A donor in a prolate valley and a magnetic field

The masses along x, y and z are 1, 1 and 5. In effective atomic units H = ½(p_x + A_x)² + ½(p_y + A_y)² + 0.1p_z² − 1/r, with A = 0.25(−y, x, 0) for a field B = 0.5. Enclose E, the second level with L_z = m = −1 and even parity under z → −z, in the 3D continuum.

Bounds are rounded outwards (lower ones down, upper ones up). Gaps and percentages come from the printed numbers.

Without the attraction the spectrum starts at E₀ = 0.25, the lowest Landau level.

Lowering every inverse mass to 0.2 and dropping the harmonic term leaves a Coulomb level with n = 3, so E ≥ −1/(2·0.2·3²) − 0.25 ≥ −0.5278.

To prove E ≥ ε, show that H − ε has at most one negative eigenvalue. For a share t of the kinetic energy, write H − ε = [t(p² + λ²)/2 − 1/r] + W. The bracket is diagonal in the Sturmians, which are Coulomb functions with the common exponent λ and ⟨1/r⟩ = 1. Its entries are tλn − 1, with n = radial nodes + ℓ + 1, so only the first few are negative. W is a sum of squares ‖Xψ‖². Projecting each Xψ on a few Sturmians can only lower it, and leaves a finite matrix (Bazley–Fox).

Take t = 0.2, λ = 1.35 and ε = −0.0323, so that W = 0.4|p_x − ip_y − 0.25i(x − iy)|² + 0.00625(x² + y²) + 0.00005 in this sector, where |X|² means X†X. Drop the last term, which is positive. Let c₁ to c₈ be ψ's coefficients on (nℓ) = 2p, 3p, 4p, 4f, 5p, 5f, 6p, 6f. The bracket is nonnegative on all others, and on these it gives
  −0.46c₁² − 0.19c₂² + 0.08c₃² + 0.08c₄² + 0.35c₅² + 0.35c₆² + 0.62c₇² + 0.62c₈².
Projected on n ≤ 4, the term in |p_x − ip_y − 0.25i(x − iy)|² adds
  0.3522(c₁ + 1.198c₂ − 0.1443c₃ + 0.7106c₄ − 0.8455c₅ + 0.4709c₆ + 0.1422c₇ − 0.09309c₈)²
  + 0.01899(c₂ + 7.083c₃ − 2.070c₄ − 6.717c₅ + 4.013c₆ + 0.9534c₇ − 0.6241c₈)².
The term in x² + y² adds
  0.03048(c₁ − (3/2)c₂ + (3√10/10)c₃ − (2√15/15)c₄ − (√5/10)c₅ + (√30/30)c₆)²
  + 0.05335(c₂ − (3√10/5)c₃ + (8√15/105)c₄ + (3√5/5)c₅ − 0.5738c₆ − (2√35/35)c₇ + (2√15/35)c₈)²
  + 0.02794(c₃ − (25√2/22)c₅ + (2√14/11)c₇)²
  + 0.03193(c₄ − (29√2/44)c₆ + (3/11)c₈)²
  + 0.004041(c₅ − (2√7/7)c₇)²
  + 0.01871(c₆ − (√2/3)c₈)².
The sum has the diagonal −0.0773, 0.456, 1.29, 0.384, 1.63, 0.799, 0.666, 0.640. Eliminating c₈ down to c₁ gives the pivots 0.640, 0.665, 0.771, 1.00, 0.375, 0.343, 0.044, −0.419. With only one negative pivot, E ≥ −0.0323.

Now every square is projected on n ≤ N + 1 and ℓ ≤ max ℓ + 1. The upper bound is Rayleigh–Ritz's on n ≤ N, with its own λ, and both are checked in interval arithmetic.
N | max ℓ | functions | λ | t | lower | upper | gap/binding | seconds, given λ
3 | 2 | 2 | 1.3 | 0.2 | −0.024 | 0.42 | 2.0 | 0.06
4 | 3 | 4 | 1.5 | 0.143 | 0.014 | 0.052 | 0.17 | 0.05
6 | 5 | 9 | 2 | 0.087 | 0.03098 | 0.0357 | 0.022 | 0.06
8 | 7 | 16 | 2 | 0.087 | 0.031455 | 0.03179 | 0.0015 | 0.07
11 | 10 | 30 | 2.5 | 0.06 | 0.0315182 | 0.0315265 | 3.8e-5 | 0.07
15 | 14 | 56 | 3 | 0.043 | 0.03152191 | 0.031522315 | 1.9e-6 | 0.09
21 | 18 | 108 | 4 | 0.025 | 0.031522215 | 0.031522264 | 2.2e-7 | 0.1
The binding energy obeys 0.218477736 ≤ E₀ − E ≤ 0.218477785, and relative gaps use its lower end. The earlier lower bounds fall short of the best upper one by 256% (heaviest mass) and 29% (the worked projection).

At N = 11 and ε = 0.0315182, W = 0.47|p_x − ip_y − 0.25i(x − iy)|² + 0.001875(x² + y²) + 0.07p_z² + 0.0009818. Without the term in |p_x − ip_y − 0.25i(x − iy)|², the bound is −0.52; without x² + y², the bound is 0.018; without p_z², the bound is −0.053.

Keeping only the lowest angular momenta, at N = 11 and the same λ, with t searched afresh:
max ℓ | its weight in ψ at N = 21 (uncertified) | lower | upper
1 | 0.3148 | −0.061 | 0.32
3 | 0.6774 | 0.0282 | 0.0342
5 | 0.0069 | 0.03134 | 0.03204
7 | 8.2e-4 | 0.031509 | 0.031551

The best Ritz function's moments (uncertified) are ⟨1/r⟩ ≈ 0.303, ⟨x² + y²⟩ ≈ 6.93, ⟨z²⟩ ≈ 8.31, ⟨p_x² + p_y²⟩ ≈ 0.592 and ⟨p_z²⟩ ≈ 0.716.

Other levels, bounded the same way:
sector | level | lower | upper | level − E ≥ | ≤
m = 0, even in z | 1 | −0.75831 | −0.75830 | −0.78984 | −0.78982
m = 0, odd in z | 1 | −0.20765 | −0.20762 | −0.23918 | −0.23914
m = −1, odd in z | 1 | −0.03715 | −0.03714 | −0.06868 | −0.06866
m = −1, even in z | 1 | −0.17157 | −0.17155 | −0.20310 | −0.20307

Varying B:
B | E₀ | binding at least | at most
0.15 | 0.075 | 0.15177 | 0.15178
0.35 | 0.175 | 0.19577 | 0.19579
0.5 | 0.25 | 0.21847 | 0.21848
0.7 | 0.35 | 0.24218 | 0.24221